Rydberg blockade on a 21-site patch of the kagome lattice, at detuning Δ = 6

21 atoms sit on a triangular grid of spacing 1 (dots are empty):
 .   1   .   .   .   .
   .   2   .   3   .
 4   5   6   7   8   9
  10   .  11   .  12
13  14  15  16  17  18
   .  19   .  20   .
 .  21   .   .   .   .
A radius of 2.3 blockades 90 pairs. No such pair may be doubly excited. In units of half the Rabi frequency, H = −Σ σˣᵢ − Δk on the allowed configurations, where k counts excited atoms and Δ = 6. Bound the lowest energy E₀.

Bounds, including those on Hψ/ψ, ⟨k⟩ and the cliques' levels, are rounded outwards (lower ones down, upper ones up). Widths come from the printed bounds.

Keeping the blockade only inside the cliques {1,2,4,5,6}, {3,7,8,9,12}, {10,11,14,15,19}, {13,21}, {16,17,18,20} enlarges the space, which can only lower the energy. Each clique is then a superatom whose drive grows as √size, with lowest level −(6 + √(36 + 4×5))/2 > −6.742, −(6 + √(36 + 4×4))/2 > −6.606 and −(6 + √(36 + 4×2))/2 > −6.317, so E₀ ≥ −3×6.742 − 6.606 − 6.317 = −33.149.

Off-diagonal elements are ≤ 0, so E₀ ≥ min Hψ/ψ for any ψ > 0 (Barta). The N(k) configurations with k excitations leave at most F(k) atoms free to be excited. Take ψ = 1.48ᵏ. Then Hψ/ψ (last column) is lowest for an excited set that leaves the most free:
k | N | such a set | its free atoms | F | −k/1.48 − 6k − 1.48F ≥
0 | 1 | {} | {1…21} | 21 | −31.08
1 | 21 | {1} | {3,7…21} | 16 | −30.36
2 | 120 | {1,21} | {3,7…12,16,17,18,20} | 11 | −29.64
3 | 213 | {1,10,21} | {3,7,8,9,12,16,17,18,20} | 9 | −33.35
4 | 94 | {1,3,10,21} | {16,17,18,20} | 4 | −32.63
5 | 9 | {1,3,10,16,21} | {} | 0 | −33.38
So this ψ gives E₀ ≥ −33.38. From above, ψ = 12ᵏ weights the rows by N×144ᵏ, mostly k = 4 (6.8%) and k = 5 (93.1%). The unrounded weights give ⟨k⟩ ≥ 4.930, so E₀ ≤ −(6 + 2/12)⟨k⟩ ≤ −30.40.

Now let ψ be any function of k. Barta gives E₀ ≥ −33.11 if every ratio r(k) = ψ(k+1)/ψ(k) has F(k)r(k) ≤ 33.11 − 6k − k/r(k−1). Rounding each down:
  r(0) = 33.11/21 → 1.576
  r(1) = (33.11 − 6 − 1/1.576)/16 → 1.654
  r(2) = (33.11 − 12 − 2/1.654)/11 → 1.809
  r(3) = (33.11 − 18 − 3/1.809)/9 → 1.494
  r(4) = (33.11 − 24 − 4/1.494)/4 → 1.608
and finally 33.11 − 30 − 5/1.608 ≈ 0.00055 ≥ 0. This is a tridiagonal eigenproblem with squared off-diagonals (k+1)F(k) = 21, 32, 33, 36, 20. Rayleigh's upper bound replaces F(k) by its mean (k+1)N(k+1)/N(k), giving 21, 2²×120/21 ≈ 22.9, 3²×213/120 ≈ 16.0, 4²×94/213 ≈ 7.06, 5²×9/94 ≈ 2.39.

Or each excited atom brings its own factor:
atoms | neighbours | factor | true occupation ≈
1, 21 | 1: {2,4,5,6} | 5.29 | 0.97
9, 18 | 9: {3,7,8,12,17,18} | 1.64 | 0.14
3, 20 | 3: {2,6,7,8,9,11,12} | 1.64 | 0.56
4, 13 | 4: {1,2,5,6,10,13,14} | 0.32 | <0.0001
2, 19 | 2: {1,3…7,10,11} | 0.32 | <0.0001
8, 17 | 8: {3,6,7,9,11,12,16,17,18} | 1.63 | 0.09
10 | 10: {2,4,5,6,11,13,14,15,19} | 5.29 | 0.97
12 | 12: {3,7,8,9,11,16,17,18,20} | 0.14 | 0.0001
5, 14 | 5: {1,2,4,6,7,10,11,13,14,15} | 0.29 | <0.0001
7, 16 | 7: {2,3,5,6,8,9,11,12,15,16,17} | 1.63 | 0.14
6, 15 | 6: {1…5,7,8,10,11,14,15,16} | 0.29 | <0.0001
11 | 11: {2,3,5,6,7,8,10,12,14,15,16,17,19,20} | 0.26 | <0.0001
Of the 458 configurations, none is worse than the first of these three:
  {3,5,17,19} excited, none free: −24 − 1/1.64 − 1/0.29 − 1/1.63 − 1/0.32 ≥ −31.797
  {3,4,15,18} excited, none free: −24 − 2/1.64 − 1/0.32 − 1/0.29 ≥ −31.793
  {3,5,18,19} excited, none free: −24 − 2/1.64 − 1/0.29 − 1/0.32 ≥ −31.793
So E₀ ≥ −31.797, against −33.38 with one factor.

Barta's and Rayleigh's bounds, each optimized separately, with parameters counted after symmetry and widths relative to the 1.40025 that driving provably gains below −30:
  ψ(k), from the two tridiagonal eigenvalues (5 parameters): [−33.1092, −30.4127], 193%
  a factor per excited atom (12 parameters): [−31.7901, −31.3434], 32%
  × a function of k (16 parameters): [−31.7205, −31.3440], 27%
  × a factor per free atom (27 parameters, 0.1 s): [−31.4136, −31.3988], 1.1%
  × pair factors at distance 2 in the blockade graph (68 parameters, 0.2 s): [−31.40037, −31.40025], 0.0086%
  eigenvector (all 458 configurations): [−31.40026, −31.40025]

Eigenvectors also give E₀ ≥ −30.2048 at Δ = 5.75 and −32.5996 at 6.25. By concavity in Δ, the ground state's ⟨k⟩ lies between 4(31.40025 − 30.2048) = 4.7818 and 4(32.5996 − 31.40025) = 4.7974. So a measurement finds one of the 9 maximum independent sets with probability ≥ ⟨k⟩ − 4 ≥ 0.7818 (numerically 0.81).